Bounds on the magnetization curve of the spin-1/2 Heisenberg antiferromagnet on the pendant-spin PtS net, J = (1, 2/3, 1)

Spins 1/2 sit on the infinite PtS net with one extra site hanging from every site. Its 3D cell has eight sites (A1, A2, B1, B2, C1, C2, D1, D2), and B1(0,1,0) is B1 shifted by (0,1,0) cells. Each cell's twelve bonds form three symmetry classes:
class 1, J₁ = 1: A1–B1, A1–B1(0,1,0), A1–B2, A1–B2(0,1,0), A2–B1, A2–B1(1,0,0), A2–B2(0,0,−1), A2–B2(1,0,−1) (making a connected net)
class 2, J₂ = 2/3: A1–C2, A2–C1 (to the pendant sites, making dimers)
class 3, J₃ = 1: B1–D1, B2–D2 (to the pendant sites, making dimers)
H = Σ J Sᵢ·Sⱼ − h Σ Sᶻᵢ counts each bond once, with ħ = 1. Bound the ground-state energy per site e at every h ≥ 0, and the field h* at which all spins become polarized.

Decimal bounds and ranges are rounded outwards (lower ends down, upper ends up). Gaps and the trial energy's size come from the rounded bounds.

Let c₁, c₂, c₃ be the mean of ⟨S·S⟩ over each class, and m that of ⟨Sᶻ⟩, which by site letter is m = (1/4)m(A) + (1/4)m(B) + (1/4)m(C) + (1/4)m(D). Then e = c₁ + (1/6)c₂ + (1/4)c₃ − hm. A piece with total spin T has Tᶻ ≤ T, so any rising line under its levels, plotted against T, is an operator inequality in Tᶻ. Averaged over the piece's symmetry copies, it holds for these means in any state. S₁, S₂, … are a piece's spins as listed, and a sum of spins shares its letter with its quantum number.

The bond A1–B1 has levels −3/4, 1/4 at T = 0, 1, so c₁ ≥ max[−3/4, m(A) + m(B) − 3/4].
The bond A1–C2 likewise gives c₂ ≥ max[−3/4, m(A) + m(C) − 3/4].
The bond B1–D1 likewise gives c₃ ≥ max[−3/4, m(B) + m(D) − 3/4].
(a) On the five-arm star {B1, A1, A2, D1, A1(0,−1,0), A2(−1,0,0)}, K = S₂+…+S₆ and T = S₁+K give S₁·K = (1/2)T(T+1) − (1/2)K(K+1) − 3/8. Its lowest level for each T is −3/4, −5/4, −7/4, 5/4 at T = 0, 1, 2, 3, and Tᶻ averages to 4m(A) + m(B) + m(D). So
  4c₁ + c₃ ≥ max[−7/4, 12m(A) + 3m(B) + 3m(D) − 31/4].
(b) On the square {A1, A1(0,1,0), B1(0,1,0), B2(0,1,0)} (opposite corners first), K = S₁+S₂, L = S₃+S₄ and T = K+L give K·L = (1/2)T(T+1) − (1/2)L(L+1) − (1/2)K(K+1). Its lowest level for each T is −2, −1, 1 at T = 0, 1, 2, and Tᶻ averages to 2m(A) + 2m(B). So
  4c₁ ≥ max[−2, 2m(A) + 2m(B) − 2, 4m(A) + 4m(B) − 3].
(c) On the four-arm star {A1, B1, B2, B1(0,1,0), B2(0,1,0)}, K = S₂+S₃+S₄+S₅ and T = S₁+K give S₁·K = (1/2)T(T+1) − (1/2)K(K+1) − 3/8. Its lowest level for each T is −1, −3/2, 1 at T = 1/2, 3/2, 5/2, and Tᶻ averages to m(A) + 4m(B). So
  4c₁ ≥ max[−3/2, (5/2)m(A) + 10m(B) − 21/4].

Minimizing e under these, with c₁ ≤ 1/4, c₂ ≤ 1/4, c₃ ≤ 1/4, |m(A)| ≤ 1/2, |m(B)| ≤ 1/2, |m(C)| ≤ 1/2 and |m(D)| ≤ 1/2, gives a broken line:
h | optimal c₁, c₂, c₃ | optimal m(A), m(B), m(C), m(D) | e ≥
0 to 2/3 | −3/8, −3/4, −1/4 | 1/4, 0, −1/4, 1/2 | −9/16 − (1/8)h
2/3 to 2 | −3/8, 0, −1/4 | 1/4, 0, 1/2, 1/2 | −7/16 − (5/16)h
2 to 3 | −7/20, 3/20, −7/20 | 2/5, −1/10, 1/2, 1/2 | −33/80 − (13/40)h
3 to 74/15 | −1/4, 3/20, −3/20 | 2/5, 1/10, 1/2, 1/2 | −21/80 − (3/8)h
above 74/15 | 1/4, 1/4, 1/4 | 1/2, 1/2, 1/2, 1/2 | 17/48 − (1/2)h
As e is concave in h, and its slope is at least −1/2, only the corners need proof, each by a positive combination of the inequalities:
  h = 0: e = (1/6)c₂ + (1/4)(4c₁ + c₃) ≥ −1/8 − 7/16 = −9/16
  h = 2/3: e = (1/6)(c₂ − m(A) − m(C)) + (1/6)(c₃ − m(B) − m(D)) + (1/12)(4c₁ + c₃) + (2/3)c₁ ≥ −1/8 − 1/8 − 7/48 − 1/4 = −31/48
  h = 2: e = (1/3)(−m(C)) + (1/3)(−m(D)) + (1/6)(c₂ − m(A) − m(C)) + (1/6)(c₃ − m(B) − m(D)) + (1/12)(4c₁ + c₃) + (1/3)(2c₁ − m(A) − m(B)) ≥ −1/6 − 1/6 − 1/8 − 1/8 − 7/48 − 1/3 = −17/16
  h = 3: e = (7/12)(−m(C)) + (29/60)(−m(D)) + (1/6)(c₂ − m(A) − m(C)) + (29/120)(c₃ − m(B) − m(D)) + (1/120)(4c₁ + c₃ − 12m(A) − 3m(B) − 3m(D)) + (29/60)(2c₁ − m(A) − m(B)) ≥ −7/24 − 29/120 − 1/8 − 29/160 − 31/480 − 29/60 = −111/80
  h = 74/15: e = (16/15)(−m(C)) + (29/30)(−m(D)) + (29/30)(c₁ − m(A) − m(B)) + (1/6)(c₂ − m(A) − m(C)) + (29/120)(c₃ − m(B) − m(D)) + (1/120)(4c₁ + c₃ − 12m(A) − 3m(B) − 3m(D)) ≥ −8/15 − 29/60 − 29/40 − 1/8 − 29/160 − 31/480 = −169/80

Trial states give upper bounds. In the cone state the spins have azimuth 0° at A1, 0° at A2, 180° at B1, 180° at B2, 180° at C1, 180° at C2, 0° at D1, 0° at D2 in every cell, and one polar angle θ. So e ≤ −(17/48) sin²θ + (17/48) cos²θ − (1/2)h cos θ, which is least at cos θ = (6/17)h, up to 1.
State 1 has A1, A2, D1 and D2 down and the rest up: c₁ = −1/4, c₂ = −1/4, c₃ = −1/4 and m = 0, so e ≤ −17/48.
State 2 has B1 and B2 down and the rest up: c₁ = −1/4, c₂ = 1/4, c₃ = −1/4 and m = 1/4, so e ≤ −13/48 − (1/4)h.
State 3 has all spins up: c₁ = 1/4, c₂ = 1/4, c₃ = 1/4 and m = 1/2, so e ≤ 17/48 − (1/2)h.

The pieces are added one at a time below. Gaps are relative to 0.354, the size of the trial energy at h = 0. The last column is what the inequalities allow once e is at most the trial energy, before that is rounded.
h | e ≥ from bonds | with (a) | with (b) | with (c) | e ≤ | gap | m over its saturated value
0 | −1.063 | −0.563 | −0.563 | −0.563 | −0.354 (state 1) | 59% | ≤ 0.69
1 | −1.146 | −0.834 | −0.813 | −0.750 | −0.520 (state 2) | 65% | ≤ 0.81
2 | −1.396 | −1.146 | −1.063 | −1.063 | −0.770 (state 2) | 83% | 0.20 to 0.92
3 | −1.646 | −1.459 | −1.388 | −1.388 | −1.145 (state 3) | 69% | 0.42 to 1.00
4 | −1.896 | −1.792 | −1.763 | −1.763 | −1.645 (state 3) | 33% | 0.60 to 1.00

Above h = 74/15 the lower bound equals the polarized state's energy, so h* ≤ 74/15. The cone is lower than that state up to h = 17/6. Small tilts εu, with u = −9, −9, 9, 9, 1, 1, −1, −1 on A1, A2, B1, B2, C1, C2, D1, D2, do better. As Σ(uᵢ − uⱼ)² is 2592, 200 and 200 by class, they change a cell's energy by ε²/2 times hΣSᵢuᵢ² − ΣJSᵢSⱼ(uᵢ − uⱼ)² = 164h − 2194/3, which is negative for h < 1097/246. So 4.459 ≤ h* ≤ 4.934.